Ground-state bootstrap of a Kerr oscillator and one linear mode with one-photon driving

Bosonic modes a and b have, with no cut-off on the number of quanta,
  H = a†²a² − 4a†a − 2(a† + a) + 4b†b − (a†b + b†a).
Bound its lowest eigenvalue E₀ on both sides.

Bounds, including derived ones, are rounded outwards (lower ones down, upper ones up). Widths and growth factors come from the printed numbers, and keep two significant digits.

Means are taken in a ground state, averaged over complex conjugation, so they are real. The equations of motion are
  [a, H] = 2a†a² − 4a − b − 2
  [b, H] = −a + 4b
Stationarity, ⟨[O, H]⟩ = 0, gives
  O = a: 2⟨a†a²⟩ − 4⟨a⟩ − ⟨b⟩ − 2 = 0
  O = b: −⟨a⟩ + 4⟨b⟩ = 0
  O = a²: 4⟨a†a³⟩ − 6⟨a²⟩ − 2⟨ab⟩ − 4⟨a⟩ = 0
  O = a†b: −2⟨a†b†a²⟩ − ⟨a†a⟩ + 8⟨b†a⟩ + ⟨b†b⟩ + 2⟨b⟩ = 0
  O = ab: 2⟨a†a²b⟩ − ⟨a²⟩ − ⟨b²⟩ − 2⟨b⟩ = 0
No operator lowers the ground energy, so ⟨O†[H, O]⟩ ≥ 0:
  O = a: −2⟨a†²a²⟩ + 4⟨a†a⟩ + ⟨b†a⟩ + 2⟨a⟩ ≥ 0
  O = a†: 2⟨a†²a²⟩ − ⟨b†a⟩ − 2⟨a⟩ − 4 ≥ 0
  O = b: ⟨b†a⟩ − 4⟨b†b⟩ ≥ 0
  O = b†: −⟨b†a⟩ + 4⟨b†b⟩ + 4 ≥ 0
  O = a†a: ⟨b†a⟩ + 2⟨a⟩ ≥ 0
  O = a†b: 2⟨a†²b†a²b⟩ + ⟨a†b†a²⟩ − 4⟨a†b†ab⟩ − ⟨b†²ab⟩ − 2⟨b†ab⟩ + ⟨b†a⟩ − 8⟨b†b⟩ ≥ 0

For a short certificate, H equals −12.4 + v†Gv, where the positive pivots of G's Gaussian elimination show that it is a sum of squares:
  v = (b, a†a, b†, a, a†, 1), G = [3.97123, −0.1536, 0, −0.9381, −0.0983, 0.545; −0.1536, 1, 0.1536, 0.4928, −0.4928, −3.087; 0, 0.1536, 0.02877, 0.0983, −0.0619, −0.545; −0.9381, 0.4928, 0.0983, 0.8113, 0, −2.503; −0.0983, −0.4928, −0.0619, 0, 0.3627, 0.9958; 0.545, −3.087, −0.545, −2.503, 0.9958, 12.00853], pivots ≈ 4.0, 0.99, 0.0050, 0.23, 0.0018, 0.019
So E₀ ≥ −12.4.

By themselves, squares O†O with O above weight 2 add nothing, since their leading terms can't cancel. They count in the rows that impose both ⟨O†O⟩ ≥ 0 and ⟨O†[H, O]⟩ ≥ 0. The weights are 1 for a and 2 for b. The table has the least and greatest ⟨H⟩ that the constraints allow, for all O up to a weight, from exactly checked semidefinite duals. The width between them is relative to 1.51, the best upper bound's gain over the best coherent state, whose energy is about −10.759.

constraints | free moments | lower | upper | width | seconds
squares only | 16 | −12.284 | none | — | 0.02
both, weight 2 | 14 | −12.284 | −8.43 | 2.6 | 0.05
both, weight 3 | 33 | −12.26868 | −12.252 | 0.011 | 0.1
both, weight 4 | 60 | −12.26856250 | −12.2685561 | 4.2×10⁻⁶ | 0.8
both, weight 5 | 102 | −12.26856244 | −12.26856243 | 6.6×10⁻⁹ | 5

A trial state with 30 oscillator states a mode gives E₀ ≤ −12.26856243. With constraints left out at weight 3, each bound's distance from the opposite end of the best interval, [−12.26856244, −12.26856243], grows by the factor in brackets:

restriction | lower | upper
O above weight 2 only annihilates | −12.280 (×97) | −9.05 (×190)
O above weight 2 has at most one creation operator | −12.26909 (×4.5) | −11.81 (×28)
no O above weight 2 mixes modes | −12.2709 (×20) | −12.195 (×4.4)
⟨O†[H, O]⟩ ≥ 0 only to weight 2, stationarity kept | −12.2721 (×30) | −11.29 (×59)
⟨O†O⟩ only to weight 2 | −12.2735 (×42) | −12.212 (×3.4)

With ⟨H⟩ at most the trial state's energy, the constraints bound other means, beside uncertified values.

mean of | certified at weight 3 | an optimum with squares only
a†a | [3.08255, 3.08284] | 3.09
b†b | [0.17392, 0.17396] | 0.18
a†²a² | [7.3453, 7.3467] | 7.33
a† + a | [3.26882, 3.26909] | 3.26
a†² + a² | [4.15475, 4.15531] | 4.12
a†b + b†a | [1.44158, 1.44179] | 1.46
a†b† + ab | [1.17623, 1.17641] | 1.19
a†b†ab | [0.47282, 0.47295] | not fixed

The best coherent state, rounded to a = 1.7 and b = 0.4, gives E₀ ≤ −10.727. On the Fock states |2, 0⟩, |3, 0⟩, |3, 1⟩, |4, 0⟩, |5, 0⟩,
  H = [−6, −2√3, 0, 0, 0; −2√3, −6, 0, −4, 0; 0, 0, −2, −2, 0; 0, −4, −2, −4, −2√5; 0, 0, 0, −2√5, 0],
and the vector (0.65, 1, 0.17, 0.78, 0.31) gives E₀ ≤ −11.34. The ratio ⟨a†²a²⟩/⟨a†a⟩² is in [0.7728, 0.7732], so the number distribution is narrower than Poisson's. The variance of a + a† is in [0.6329, 0.6359], below the vacuum's 1. The covariance of a†a and b†b is negative, in [−0.06348, −0.06316].